Building Bazley's bound for ¹Σ⁺, ³Σ⁺ and ³Π in two electrons on three charges 3/2 (line with spacings R and 3R/2, R = 2 bohr)

Two electrons move in the continuum around fixed point charges: X(1), X(2) and X(3) lie on a line in that order, with spacings R and 3R/2, where R = 2. In atomic units Ĥ = h₁ + h₂ + 1/r₁₂, with h = −∇²/2 − (3/2)/r_X(1) − (3/2)/r_X(2) − (3/2)/r_X(3). Energies omit the Coulomb energy among the centres, (9/4)/2 + (9/4)/3 + (9/4)/5 = 2.325. The point group is C∞v, of whose rotations about the z axis only multiples of 45° are used to sort the states. In each of the sectors ¹Σ⁺ (totally symmetric), ³Σ⁺ and ³Π (transforming like x), the levels are E₀ ≤ E₁ ≤ …, with each multiplet counted once. Which configurations carry the lower bound on E₀?

Bounds are rounded outwards (lower ones down, upper ones up), and M's diagonal is rounded up with a margin. Gaps and percentages come from the printed numbers.

The states of h below −0.64 are counted by the eigenvalues above 1 of its Birman–Schwinger kernel. Expanding that in 1155 Sturmians, with a bound on the rest, shows that eigenvalue number 18 is at most 0.974, so there are only 17: 7×σ + 4×π + δ. Gaussian orbitals |i⟩ approximate those, and 5×σ + 3×π + δ more, marked °, allow for correlation. Bounds on their residuals prove h ≥ Σ eᵢ|i⟩⟨i| − 0.64(1 − P), where P projects on all 30. These are the main ones used below, with their radius about the centre of charge, their mean inverse distance from each kind of centre (which shows where they sit) and their e:

orbital | √⟨r²⟩ | ⟨1/r_X(1)⟩ | ⟨1/r_X(2)⟩ | ⟨1/r_X(3)⟩ | e
1σ | 1.58 | 0.82 | 1.25 | 0.29 | −2.4620
2σ | 2.37 | 0.93 | 0.64 | 0.64 | −2.0146
3σ | 2.62 | 0.55 | 0.59 | 1.11 | −1.8869
1π | 2.44 | 0.43 | 0.54 | 0.29 | −1.2549
4σ | 2.9 | 0.34 | 0.54 | 0.46 | −1.0876
2π | 3.3 | 0.34 | 0.35 | 0.39 | −0.9741
5σ | 3.1 | 0.46 | 0.45 | 0.35 | −0.9577
3π | 4.2 | 0.31 | 0.35 | 0.28 | −0.7416
4π | 4.5 | 0.27 | 0.27 | 0.25 | −0.6662
8σ° | 3.2 | 0.45 | 0.85 | 0.50 | −0.5533
6π° | 3.4 | 0.42 | 0.70 | 0.29 | −0.3118

Without repulsion a configuration has its bare energy, the sum of its e. A state with an electron outside P is only known to lie above −2.4620 − 0.64 = −3.1020, a ceiling on every bound from these orbitals. Bazley's projection restores part of the repulsion: by Cauchy–Schwarz, 1/r₁₂ is at least the operator that is (Q r₁₂ Q)⁻¹ on a set Q of configurations and 0 elsewhere, so that replacement lowers every level. A bound is set either by an eigenvalue of the matrix inside Q or by something left outside. Q starts from the lowest configuration. Each later step adds the lowest one outside if that holds the bound down, and otherwise the one that gains most at that step. The first few give a certificate: with their bare energies D on a diagonal and a rounded matrix M ≥ Q r₁₂ Q, completing squares in D + M⁻¹ − x leaves as many negative ones as there are eigenvalues below x. That is done with the exact M⁻¹ and shown rounded, without terms under 0.0005, and rounding M and x can leave it a little below the table's row for the same configurations. The conclusions use each table's last row, and not these short certificates.

¹Σ⁺ has 12·13/2 (σ⊗σ) + 7·8/2 (π⊗π) + 2·3/2 (δ⊗δ) = 109 configurations. From above, 256 correlated Gaussians give −4.2457, which leaves 0.6783 to recover from bare (1σ)².

added to Q | its bare energy | bound set by | E₀ ≥ | recovered
(1σ)² | −2.4620 − 2.4620 = −4.9240 | 1σ 2σ | −4.4766 | 66.0%
1σ 2σ | −2.4620 − 2.0146 = −4.4766 | 1σ 3σ | −4.3489 | 84.8%
1σ 3σ | −2.4620 − 1.8869 = −4.3489 | Q's matrix | −4.3184 | 89.3%
1σ 4σ | −2.4620 − 1.0876 = −3.5496 | Q's matrix | −4.3074 | 90.9%
1σ 8σ° | −2.4620 − 0.5533 = −3.0153 | Q's matrix | −4.2991 | 92.1%
(2σ)² | −2.0146 − 2.0146 = −4.0292 | Q's matrix | −4.2917 | 93.2%
2σ 3σ | −2.0146 − 1.8869 = −3.9015 | Q's matrix | −4.2879 | 93.8%
all 109 |  | Q's matrix | −4.2653 | 97.1%

For the first four, with x = −4.309:

rows of M | rows of M⁻¹, to four decimals | diagonal of D + M⁻¹ − x
1.648  −0.007  −0.344  −0.374 | 0.6472  0.0393  0.0970  0.0879 | 0.0322
−0.007  2.111  −0.966  0.174 | 0.0393  0.5588  0.1843  −0.0069 | 0.3912
−0.344  −0.966  2.989  −0.334 | 0.0970  0.1843  0.4105  0.0464 | 0.3706
−0.374  0.174  −0.334  3.043 | 0.0879  −0.0069  0.0464  0.3449 | 1.1043

The quadratic form is about 1.104(v₄ + 0.080v₁ − 0.006v₂ + 0.042v₃)² + 0.391(v₂ + 0.102v₁ + 0.472v₃)² + 0.281(v₃ + 0.265v₁)² + 0.0014v₁². Outside Q nothing is below (2σ)² at −4.0292, so E₀ ≥ −4.309, against the table's −4.3074.

³Σ⁺ has 12·11/2 (σ⊗σ) + 7·6/2 (π⊗π) + 2·1/2 (δ⊗δ) = 88 configurations. From above, 256 correlated Gaussians give −4.1317, which leaves 0.3449 to recover from bare 1σ 2σ.

added to Q | its bare energy | bound set by | E₀ ≥ | recovered
1σ 2σ | −2.4620 − 2.0146 = −4.4766 | 1σ 3σ | −4.3489 | 37.0%
1σ 3σ | −2.4620 − 1.8869 = −4.3489 | Q's matrix | −4.1508 | 94.5%
2σ 3σ | −2.0146 − 1.8869 = −3.9015 | Q's matrix | −4.1436 | 96.5%
1σ 5σ | −2.4620 − 0.9577 = −3.4197 | Q's matrix | −4.1424 | 96.9%
3σ 5σ | −1.8869 − 0.9577 = −2.8446 | Q's matrix | −4.1415 | 97.2%
1σ 4σ | −2.4620 − 1.0876 = −3.5496 | Q's matrix | −4.1406 | 97.4%
3σ 4σ | −1.8869 − 1.0876 = −2.9745 | Q's matrix | −4.1398 | 97.7%
all 88 |  | Q's matrix | −4.1345 | 99.2%

For the first three, with x = −4.146:

rows of M | rows of M⁻¹, to four decimals | diagonal of D + M⁻¹ − x
2.86  −0.64  −0.67 | 0.3762  0.0663  0.0499 | 0.0456
−0.64  3.21  0.56 | 0.0663  0.3304  −0.0326 | 0.1275
−0.67  0.56  4.31 | 0.0499  −0.0326  0.2440 | 0.4885

The quadratic form is about 0.489(v₃ + 0.102v₁ − 0.067v₂)² + 0.125(v₂ + 0.555v₁)² + 0.0018v₁². Outside Q nothing is below 1σ 4σ at −3.5496, so E₀ ≥ −4.146, against the table's −4.1436. Ignoring everything outside Q, 1σ 2σ alone, with its own ⟨r₁₂⟩, would give the false −4.4766 + 1/2.845 ≈ −4.125. Using only M's diagonal would give −4.127, which is 0.0047 above the upper bound.

³Π has 12·7 (σ⊗π) + 7·2 (π⊗δ) = 98 configurations. From above, 256 correlated Gaussians give −3.3122, which leaves 0.4047 to recover from bare 1σ 1π.

added to Q | its bare energy | bound set by | E₀ ≥ | recovered
1σ 1π | −2.4620 − 1.2549 = −3.7169 | 1σ 2π | −3.4361 | 69.4%
1σ 2π | −2.4620 − 0.9741 = −3.4361 | Q's matrix | −3.3410 | 92.9%
1π 4σ | −1.2549 − 1.0876 = −2.3425 | Q's matrix | −3.3378 | 93.7%
1σ 3π | −2.4620 − 0.7416 = −3.2036 | Q's matrix | −3.3346 | 94.5%
2σ 2π | −2.0146 − 0.9741 = −2.9887 | Q's matrix | −3.3323 | 95.0%
1σ 6π° | −2.4620 − 0.3118 = −2.7738 | Q's matrix | −3.3307 | 95.4%
1σ 4π | −2.4620 − 0.6662 = −3.1282 | Q's matrix | −3.3292 | 95.8%
all 98 |  | Q's matrix | −3.3166 | 98.9%

For the first three, with x = −3.34:

rows of M | rows of M⁻¹, to four decimals | diagonal of D + M⁻¹ − x
2.66  −0.30  −0.34 | 0.3840  0.0325  0.0344 | 0.0071
−0.30  3.54  0.00 | 0.0325  0.2852  0.0029 | 0.1891
−0.34  0.00  3.79 | 0.0344  0.0029  0.2669 | 1.2644

The quadratic form is about 1.264(v₃ + 0.027v₁ + 0.002v₂)² + 0.189(v₂ + 0.172v₁)² + 0.0006v₁². Outside Q nothing is below 2σ 1π at −3.2695, so E₀ ≥ −3.34, against the table's −3.3378.

Taking out of the full Q every configuration with an orbital of one symmetry lowers the bounds by:

orbitals | ¹Σ⁺ | ³Σ⁺ | ³Π
σ | 0.6587 (to bare (1σ)²) | 0.3421 (to bare 1σ 2σ) | 0.4003 (to bare 1σ 1π)
π | 0.0108 | 0.0009 | 0.4003 (to bare 1σ 1π)
δ | 0.0003 | under 0.0001 | 0.0032

The full bounds took 17 s. In the vector that attains each (uncertified), the slack comes from the projected repulsion and from replacing h by e. Those two parts reach from the unrounded bound up to that vector's own true energy, and so need not add up to the gap to the Gaussians' upper bound. That gap is also given relative to the ionization energy (the ion's ground energy, from a separate trial function, less this level's upper bound: −2.461 + 4.245 = 1.784 for ¹Σ⁺, −2.461 + 4.131 = 1.670 for ³Σ⁺, −2.461 + 3.312 = 0.851 for ³Π).

sector | leading weights | true − projected repulsion | ⟨h₁ + h₂⟩ − bare | gap
¹Σ⁺ | (1σ)² 0.852, 1σ 3σ 0.094, (2σ)² 0.029 | 0.5717 − 0.5496 = 0.0221 | 0.0027 | 0.0196 (1.1%)
³Σ⁺ | 1σ 2σ 0.711, 1σ 3σ 0.267, 2σ 3σ 0.019 | 0.2951 − 0.2938 = 0.0013 | 0.0015 | 0.0028 (0.17%)
³Π | 1σ 1π 0.920, 1σ 2π 0.037, 1σ 3π 0.023 | 0.3663 − 0.3626 = 0.0037 | 0.0019 | 0.0044 (0.52%)